Ground-state bootstrap of coupled anharmonic modes

On the whole of ℝ², with ħ = 1, H = ½(p_x² + p_y²) + V and
  V = 2x² + x⁴ − y² + 0.1y⁴ + 0.1x²y² + 0.1xy³.
Bound the ground energy E₀ on both sides.

Bounds, including derived ones, are rounded outwards (lower ones down, upper ones up). Widths, growth factors and percentages come from the printed numbers, and keep two significant digits.

The ground state is invariant under (x, y) → (−x, −y). The partial derivatives of V are
  V_x = 4x³ + 0.2xy² + 0.1y³ + 4x
  V_y = 0.2x²y + 0.3xy² + 0.4y³ − 2y
Stationarity, ⟨[H, O]⟩ = 0, gives
  O = xp_x: ⟨p_x²⟩ = 4⟨x⁴⟩ + 0.2⟨x²y²⟩ + 0.1⟨xy³⟩ + 4⟨x²⟩
  O = yp_y: ⟨p_y²⟩ = 0.2⟨x²y²⟩ + 0.3⟨xy³⟩ + 0.4⟨y⁴⟩ − 2⟨y²⟩
  O = xp_y − yp_x: −3.8⟨x³y⟩ + 0.3⟨x²y²⟩ + 0.2⟨xy³⟩ − 0.1⟨y⁴⟩ − 6⟨xy⟩ = 0
So E₀ = ⟨ε⟩, with ε = 3x⁴ + 0.3x²y² + 0.3xy³ + 0.3y⁴ + 4x² − 2y².

Every state has ⟨O†O⟩ ≥ 0, and the ground state also has ⟨O†[H, O]⟩ ≥ 0, as O cannot lower its energy. For O = ∂_x + W, with a polynomial W, these are ⟨P⟩ ≥ 0 and ⟨N⟩ ≥ 0, where
  P = xV_x + W² − W_x, N = ½V_xx − 2WV_x + 0.5|∇W|², and likewise in the other variables.

From below:
  O = ∂_x + 2.4x + 0.2y: P₁ = 4x⁴ + 0.2x²y² + 0.1xy³ + 9.76x² + 0.96xy + 0.04y² − 2.4
  O = ∂_y + 0.2x + 0.1y: P₂ = 0.2x²y² + 0.3xy³ + 0.4y⁴ + 0.04x² + 0.04xy − 1.99y² − 0.1
  ε − 0.5P₁ − 0.5P₂ = x⁴ + 0.1x²y² + 0.1xy³ + 0.1y⁴ − 0.9x² − 0.5xy − 1.025y² + 1.25
This equals −1.5 + vᵀGv, where the positive pivots of G's Gaussian elimination show that it is a sum of squares:
  v = (y², xy, x², 1), G = [0.1, 0.05, 0.03, −0.5125; 0.05, 0.04, 0, −0.25; 0.03, 0, 1, −0.45; −0.5125, −0.25, −0.45, 2.75], pivots ≈ 0.10, 0.015, 0.98, 0.035
Hence E₀ ≥ −1.5.

From above:
  O = ∂_x + 2.8x: N₃ = −22.4x⁴ − 1.12x²y² − 0.56xy³ − 16.4x² + 0.1y² + 5.92
  O = ∂_y + 0.5y: N₄ = −0.2x²y² − 0.3xy³ − 0.4y⁴ + 0.1x² + 0.3xy + 2.6y² − 0.875
  −ε − 0.2N₃ − 0.8N₄ = 1.48x⁴ + 0.084x²y² + 0.052xy³ + 0.02y⁴ − 0.8x² − 0.24xy − 0.1y² − 0.484
This equals −0.8 + vᵀGv:
  v = (y², xy, x², 1), G = [0.02, 0.026, −0.01, −0.05; 0.026, 0.104, 0, −0.12; −0.01, 0, 1.48, −0.4; −0.05, −0.12, −0.4, 0.316], pivots ≈ 0.020, 0.070, 1.5, 0.031
Hence E₀ ≤ 0.8.

Give weight 1 to x and y and weight 2 to each momentum. Both conditions, for all O up to a total weight, and stationarity, for products of two such O, form a semidefinite program in the moments. Its least and greatest ⟨H⟩ bound E₀, and its duals are checked exactly. The width between the bounds is relative to the zero-point energy, E₀ − min V ≈ 2.21.

constraints | free moments | lower | upper | width | seconds
⟨V⟩ with position moments only | 8 | −2.6357 | none | — | 0.02
weight 2, without ⟨O†[H, O]⟩ ≥ 0 | 7 | −1.45 | none | — | 0.02
weight 2 (8 operators) | 7 | −1.45 | 0.53 | 0.90 | 0.06
weight 3 (16 operators) | 15 | −0.54 | 0.41 | 0.43 | 0.09
weight 4 (30 operators) | 24 | −0.4393 | −0.17 | 0.12 | 0.2
weight 5 (50 operators) | 39 | −0.43147 | −0.420 | 0.0052 | 0.7
weight 6 (80 operators) | 55 | −0.430646 | −0.4252 | 0.0025 | 2
weight 7 (120 operators) | 79 | −0.4305979 | −0.43048 | 5.3×10⁻⁵ | 13
weight 8 (175 operators) | 104 | −0.43059663 | −0.43059656 | 3.2×10⁻⁸ | 48

Trial states give E₀ ≤ −0.405 (Hartree product) and E₀ ≤ −0.43059656 (44 oscillator states a variable). The bootstrap's upper bound passes the first at weight 5.

With constraints left out at weight 5, each bound's distance from the opposite end of the best interval, [−0.43059663, −0.43059656], grows by the factor in brackets:

restriction | lower | upper
momenta appear in no product | −0.63 (×230) | 0.41 (×79)
no O above weight 2 mixes variables | −0.444 (×15) | −0.343 (×8.3)
⟨O†O⟩ only to weight 4 | −0.4319 (×1.5) | −0.393 (×3.5)
no O of weight 5 acts on x | −0.4331 (×2.9) | −0.380 (×4.8)
no O of weight 5 acts on y | −0.4393 (×10) | −0.21 (×21)

The same constraints bound other means. The further columns are uncertified.

mean of | certified at weight 5 | a loose optimum at weight 2, without ⟨O†[H, O]⟩ ≥ 0 | Hartree product state
x² | [0.21070, 0.21107] | 0.2460 | 0.21
y² | [4.522, 4.595] | 5.26 | 4.57
xy | [−0.3341, −0.3271] | −0.44 | −0.31
x⁴ | [0.12524, 0.12563] | 0.06091 | 0.12
p_x² | [1.3460, 1.3479] | 1.20 | 1.35

The loose optimum has ⟨x⁴⟩/⟨x²⟩² = 1.01, while the true ratio is in [2.811, 2.830]. A Gaussian with variances 0.18 and 0.27, centred at (0.15, −2.1), gives E₀ ≤ −0.3841, above the best upper bound by 2.1% of the zero-point energy. The harmonic approximation min V + ½Σω, with min V ≈ −2.6356 and ω ≈ 1.826, 2.560, gives −0.4426, which is provably too low.